Ground state of a quantum graph with two independent loops and seven Dirichlet ends

The wires are BC, DG, DH, EG, FH, AO, CO, EO, FO, GO, HO of length 1; AB, AD, CE, DF, BO of length 3. On each, the Hamiltonian is −d²/dx². At an end marked O, ψ = 0. At the vertices A to H, ψ is continuous and its outgoing slopes add up to zero. Bound the lowest level λ₁.

Bounds are rounded outwards (lower ones down, upper ones up), and the tabulated energies are rounded up. Gaps come from the printed bounds.

The total length is 26, and every point has two routes to O that share no wire, so rearrangement onto an interval gives λ₁ ≥ π²/676 ≥ 0.0146.

The torsion function w solves −w″ = 1. Its vertex values, named after the vertices, obey Σ(own − neighbour's)/ℓ = Σℓ/2, summed over a vertex's wires, of lengths ℓ:

10A − 2B − 2D = 21
−2A + 10B − 6C = 21
−6B + 14C − 2E = 15
−A + 8D − F − 3G − 3H = 12
−2C + 14E − 6G = 15
−2D + 14F − 6H = 15
−2D − 2E + 6G = 3
−2D − 2F + 6H = 3

So (A, B, C, D, E, F, G, H) = (1023, 1290, 927, 1179, 729, 771, 762, 776)/252.

wire | ℓ | w, with x from the first end | maximum | ∫w | ∫w²
AB | 3 | 341/84 + 467x/252 − x²/2 | 5.777 at x = 467/252 | 16.018 | 86.14
AD | 3 | 341/84 + 215x/126 − x²/2 | 5.515 at x = 215/126 | 215/14 | 79.05
BC | 1 | 215/42 − 79x/84 − x²/2 | 215/42 at B | 4.482 | 20.26
CE | 3 | 103/28 + 26x/21 − x²/2 | 4.445 at x = 26/21 | 339/28 | 49.35
DF | 3 | 131/28 + 121x/126 − x²/2 | 5.140 at x = 121/126 | 97/7 | 65.00
DG | 1 | 131/28 − 97x/84 − x²/2 | 131/28 at D | 3.935 | 15.71
DH | 1 | 131/28 − 277x/252 − x²/2 | 131/28 at D | 3.962 | 15.91
EG | 1 | 81/28 + 53x/84 − x²/2 | 3.092 at x = 53/84 | 73/24 | 9.25
FH | 1 | 257/84 + 131x/252 − x²/2 | 3.195 at x = 131/252 | 3.153 | 9.94
AO | 1 | 341/84 − 299x/84 − x²/2 | 4.060 at A | 2.113 | 5.84
BO | 3 | 215/42 − 13x/63 − x²/2 | 215/42 at B | 139/14 | 39.75
CO | 1 | 103/28 − 89x/28 − x²/2 | 103/28 at C | 1.923 | 4.83
EO | 1 | 81/28 − 67x/28 − x²/2 | 81/28 at E | 1.530 | 3.04
FO | 1 | 257/84 − 215x/84 − x²/2 | 3.060 at F | 1.613 | 3.38
GO | 1 | 127/42 − 53x/21 − x²/2 | 127/42 at G | 67/42 | 3.31
HO | 1 | 194/63 − 325x/126 − x²/2 | 3.079 at H | 1.623 | 3.43

For a positive function, the least value of −w″/w is a lower bound (Barta), so λ₁ ≥ 1/max w ≥ 0.1731. As a trial state, w gives λ₁ ≤ ∫w/∫w² ≈ 96.24/414.2, at most 0.2324.

Grounding one more vertex (ψ = 0 there) gives a lowest level of at most λ₂. The new torsion function peaks at 4.5246 for A, 4.925 for B, 5.179 for C, 5.187 for D, 5.467 for E, 5.635 for F, 5.491 for G and 5.566 for H. With A grounded it has B = 4677/1169, C = 7407/2338, D = 9063/2338, E = 3126/1169, F = 3264/1169, G = 3137/1169, H = 3183/1169 and peaks on DF, so Barta gives λ₂ ≥ 0.221.

The energy of w is 96.24/414.2 ≈ 0.23235, and its variance is 26/414.2 − 0.23235² ≈ 0.00879. Temple's inequality needs λ₂ above that energy, so 0.221 is of no use with w. Each further step solves −v″ = w and replaces w by v. The table gives its energy and variance, and Temple's bound both with λ₂ ≥ 0.221 and with λ₂ ≥ 0.331, which an exact count of levels proves.

step | upper | variance | lower, with 0.221 | with 0.331 | smaller gap/upper | time so far
1 | 0.2324 | 0.00879 | no bound | 0.1432 | 38% | <1 ms
2 | 0.22801 | 0.00021 | no bound | 0.2259 | 0.93% | 2 ms
3 | 0.22746 | 3.9×10⁻⁵ | no bound | 0.22708 | 0.17% | 4 ms
4 | 0.22733 | 1.05×10⁻⁵ | no bound | 0.22722 | 0.048% | 6 ms